Three different atoms in a one-dimensional trap

Atoms A, B and C of masses 6, 1 and 1 move on a continuous line, each in a harmonic trap with ħ = ω = 1. Pairs repel by gδ(x − x′), with g(AB) = 0, g(AC) = 10 and g(BC) = 0.5. E is the lowest level of odd parity of the internal motion, without the centre of mass's ½.

Bounds are rounded outwards (lower ones down, upper ones up). Gaps come from the printed numbers.

In mass-scaled coordinates this is a plane oscillator, where a pair of reduced mass μ makes a δ line of strength γ = g√μ: 10√(6/7) = 9.2582 for AC and 0.5√(1/2) = 0.35355 for BC. Each ordering fills a wedge of angle φ, with cos²φ = (6/7) × (6/7)/6² = 1/49 (81.79°) for BAC, cos²φ = (6/7) × (1/2)/1² = 3/7 (49.11°) for ABC and cos²φ = (6/7) × (1/2)/1² = 3/7 (49.11°) for ACB. Free levels are 2, 2, 4, 4, 4, 4, 6, 6, …, and hard cores on all three pairs give 1 + 180°/81.79° in BAC, so 2 ≤ E ≤ 3.201.

In the free states with (1, 0) and (0, 1) quanta along and across AB, √π V = 9.2582 × [[1/49, 0.1414], [0.1414, 48/49]] + 0.35355 × [[3/7, −0.4949], [−0.4949, 4/7]] ≈ [[0.340, 1.134], [1.134, 9.271]], with eigenvalues 0.198 and 9.413, so first order estimates 2 + 0.198/√π = 2.112.

Weinstein weakens each line by letting it act on only n Hermite modes. With G their free resolvent, each negative eigenvalue of 1/γ + G(ε) is a level lifted above ε. Take ε = 2.08 and the mode x exp(−x²/2), which leaves 0.58 for the motion across. On one line G = Γ(−0.04)/2Γ(0.46) = −6.6533. Between lines whose directions differ by θ, √π G = Σⱼ C(2j, j) 4⁻ʲ cos²ʲ⁻¹θ (cos²θ − 2j sin²θ)/(2j + 2 − ε):
AC and BC, θ = 180° − 49.11°: −√(3/7) × [−1/0.08 − (5/14)/1.92 − (117/392)/3.92 − (135/784)/5.92 − 0.0892/7.92 + …], so the whole series gives G = 4.7313.
On AC and BC, 1/γ + G = [[0.1080 − 6.6533, 4.7313], [4.7313, 2.8284 − 6.6533]], with eigenvalues −10.1 and −0.262. Of two free levels under 2.08, none can stay, so E ≥ 2.08. At 2.13, [[−3.828, 2.958], [2.958, −1.107]] lifts one of two, too few.

Rayleigh–Ritz with polynomials in each wedge's polar coordinates gives upper bounds. Gaps are relative to the shift from 2, about 0.0894.
n | trial functions | lower | upper | gap | time
1 | 6 | 2.0887 | 2.0952 | 7.3% | 70 ms
2 | 18 | 2.08926 | 2.08969 | 0.48% | 70 ms
4 | 60 | 2.089369 | 2.089407 | 0.043% | 90 ms
8 | 126 | 2.0893931 | 2.0894001 | 0.0078% | 0.12 s
16 | 270 | 2.0893982 | 2.0893997 | 0.0017% | 0.23 s
32 | 432 | 2.08939931 | 2.08939961 | 0.00034% | 0.60 s
So 2.08939931 ≤ E ≤ 2.08939961. Eight modes give 2.000 without AC (whose trial ⟨V⟩ is 0.002) and 2.000 without BC (whose trial ⟨V⟩ is 0.069).

The same methods enclose the other low levels of this symmetry.
level | free | bounds (lower at n = 8) | all cores hard
second | 2 | [3.019285, 3.019305] | 1 + 180°/49.11° ≈ 4.665 in ABC
third | 4 | [4.032747, 4.032750] | 1 + 180°/49.11° ≈ 4.665 in ACB
fourth | 4 | [4.082845, 4.082860] | 3 + 180°/81.79° ≈ 5.201 in BAC
fifth | 4 | [4.865808, 4.865812] | 1 + 360°/81.79° ≈ 5.402 in BAC
sixth | 4 | [4.982271, 4.982341] | 3 + 180°/49.11° ≈ 6.665 in ABC

Scaling all couplings:
g(AC), g(BC) | lower at n = 16 | upper
1, 0.05 | 2.0109403 | 2.0109404
5, 0.25 | 2.0498393 | 2.0498396
20, 1 | 2.1470958 | 2.1471020
100, 5 | 2.290716 | 2.290788